¹²⁴Sn in the d5/2–g7/2–s1/2–d3/2–h11/2 shell model with pairing and quadrupole forces

¹²⁴Sn is modelled as 24 neutrons outside an inert ¹⁰⁰Sn core, in the finite basis of the orbits 1d5/2, 0g7/2, 2s1/2, 1d3/2 and 0h11/2 at ε = 0, 0.2, 2.4, 2.6 and 3 MeV. They interact only through pairing of time-reversed states, with G = 0.2 MeV (so that a J = 0 pair in one orbit gains (j + ½)G), and the force −0.04 MeV·(r₁r₂/b²)² P₂(cos θ₁₂) between distinct nucleons, for oscillator orbitals of length b. Bound the ground-state energy E, the lowest of 646,430 levels.

Bounds are rounded outwards (lower ones down, upper ones up). Gaps come from the printed numbers, and each set of other percentages is rounded to sum to 100%, counting any unlisted rest.

Some diagonal elements of the interaction V, in MeV:
s1/2–s1/2, J = 0: −0.20
s1/2–d3/2, J = 1, 2: 0.22, 0.04
s1/2–h11/2, J = 5, 6: 0, 0
d3/2–d3/2, J = 0, 2: −0.64, 0.15
d3/2–h11/2, J = 4…7: −0.18, 0.10, 0.17, −0.11
h11/2–h11/2, J = 0, 2, 4, 6, 8, 10: −1.61, −0.31, −0.11, 0.11, 0.21, 0.02
Between J = 0 pairs in d5/2, g7/2, s1/2, d3/2, h11/2, V ≈ [−0.88, −0.72, −0.73, −0.57, −0.85; −0.72, −1.09, −0.40, −0.83, −0.98; −0.73, −0.40, −0.20, −0.60, −0.49; −0.57, −0.83, −0.60, −0.64, −0.69; −0.85, −0.98, −0.49, −0.69, −1.61].

Average over all determinants of (d5/2)⁶ (g7/2)⁸ (s1/2)² (d3/2)⁴ (h11/2)⁴. Pair counts times means of the unrounded V are 15·0.0153 for d5/2–d5/2, 48·0.0034 for d5/2–g7/2, 12·0.1120 for d5/2–s1/2, 24·0.0173 for d5/2–d3/2, 28·0.0126 for g7/2–g7/2, 32·0.0463 for g7/2–d3/2, 1·(−0.2000) for s1/2–s1/2, 8·0.1120 for s1/2–d3/2, 6·0.0140 for d3/2–d3/2 and 6·0.0194 for h11/2–h11/2, with a mean of 0 for the other 96 pairs. With Σε = 28.8, this centroid gives E ≤ 33.69.

H is the sum over 276 pairs of V + (ε₁ + ε₂)/23, whose lowest eigenvalues are at least −3.653 (J = 0⁺), −0.521 (J = 2⁺), −0.393 (J = 0⁺) and −0.356 (J = 4⁺). So E ≥ 276·(−3.653) ≥ −1008.23.

Minimizing ⟨H⟩ over two-body density matrices that obey necessary conditions gives a lower bound. Coupled to good angular momentum, the matrix has 160 entries. D, Q and G require ⟨O†O⟩ ≥ 0 for O = aa, a†a† and a†a, and T1 and T2 require ⟨O†O + OO†⟩ ≥ 0 for a†a†a† and a†a†a, in blocks labelled by the rank and parity of O. Where a row's optimum clearly violates a block not yet imposed, one is named.
conditions | blocks, largest size | E ≥ | gap | violated eigenvalue | time
D | 17, 9 | −1008.06 | 13154% | G(1⁺): −21 | 60 ms
DQ | 34, 9 | −64.93 | 1155% | G(1⁺): −2.3 | 0.1 s
DG | 37, 14 | 18.60 | 92% | Q(2⁺): −0.48 | 0.2 s
DQG | 54, 14 | 22.93 | 37% | T2(5/2⁻): −0.17 | 0.2 s
+T1 | 81, 37 | 23.01 | 36% | T2(13/2⁻): −0.15 | 1 s
+T2 | 112, 118 | 24.95 | 11% | – | 16 s
From above, Hartree–Fock (0.2 s) gives 30.02 and seniority 0 (49 states, 70 ms) gives 25.83. So 24.95 ≤ E ≤ 25.83 MeV, with the lower bound from the +T2 row, whose own certificate isn't printed. Gaps to that upper bound are shares of 7.86 MeV, the trial state's gain below the centroid, and include that state's own error.

In the trial state, the DQG certificate's squares make up its gap of 2.90 MeV (Q 72%, G 28%). Of its 20 G blocks, these matter most. Listed, from unrounded values, are the lowest eigenvalue at the DQ optimum, the MeV lost if the block is dropped, its squares' value in the trial state, and the main transitions in its leading square (where that is well determined).
block | eigenvalue | loss | value | transitions
(1⁺) | −2.30 | 0.93 | 0.002 | 40% g7/2→g7/2, 37% d5/2→d5/2, 15% h11/2→h11/2
(3⁺) | −2.15 | 0.43 | 0.004 | 23% g7/2→g7/2, 20% d3/2→d3/2, 12% d5/2→g7/2
(0⁺) | 1.51 | 0.21 | 0.26 | –
(2⁺) | −2.23 | 0.15 | 0.18 | 33% d3/2→g7/2, 24% d5/2→g7/2, 21% g7/2→d5/2
(4⁻) | −1.84 | 0.084 | 0.08 | 41% h11/2→d3/2, 38% d3/2→h11/2, 15% h11/2→d5/2
(5⁻) | −1.91 | 0.083 | 0.06 | 35% s1/2→h11/2, 25% d3/2→h11/2, 22% h11/2→s1/2
(4⁺) | −1.57 | 0.075 | 0.20 | 36% d3/2→d5/2, 33% s1/2→g7/2, 21% d3/2→g7/2
(3⁻) | −1.36 | 0.056 | 0.01 | 58% h11/2→d5/2, 36% h11/2→g7/2

The orbits' occupations (uncertified), and the number of pairs in the fullest J = 0 state, with I the total spin:
optimum | d5/2 | g7/2 | s1/2 | d3/2 | h11/2 | pairs | ⟨I²⟩
DQ | 4.83 | 6.54 | 1.23 | 2.57 | 8.83 | 28.47 | −914.7
DQG | 5.58 | 7.52 | 1.11 | 2.30 | 7.48 | 2.83 | 0.007
+T1 | 5.50 | 7.41 | 1.10 | 2.28 | 7.70 | 2.89 | 0.01
+T2 | 5.67 | 7.59 | 1.09 | 2.25 | 7.40 | 2.83 | 1.4
Hartree–Fock | 5.94 | 7.95 | 0.66 | 1.45 | 8.00 | 0.99 | 25.1
seniority 0 | 5.74 | 7.65 | 1.13 | 2.25 | 7.22 | 3.11 | 0

With ⟨H⟩ ≤ 25.83 added, the last rung proves that the lowest state has, on average, 4.93 to 6.00 nucleons in d5/2, 6.74 to 7.99 in g7/2, 0.20 to 1.90 in s1/2, 0.95 to 3.41 in d3/2 and 5.95 to 8.84 in h11/2. So d3/2 holds at least 0.59 fewer than the 4 of simple filling.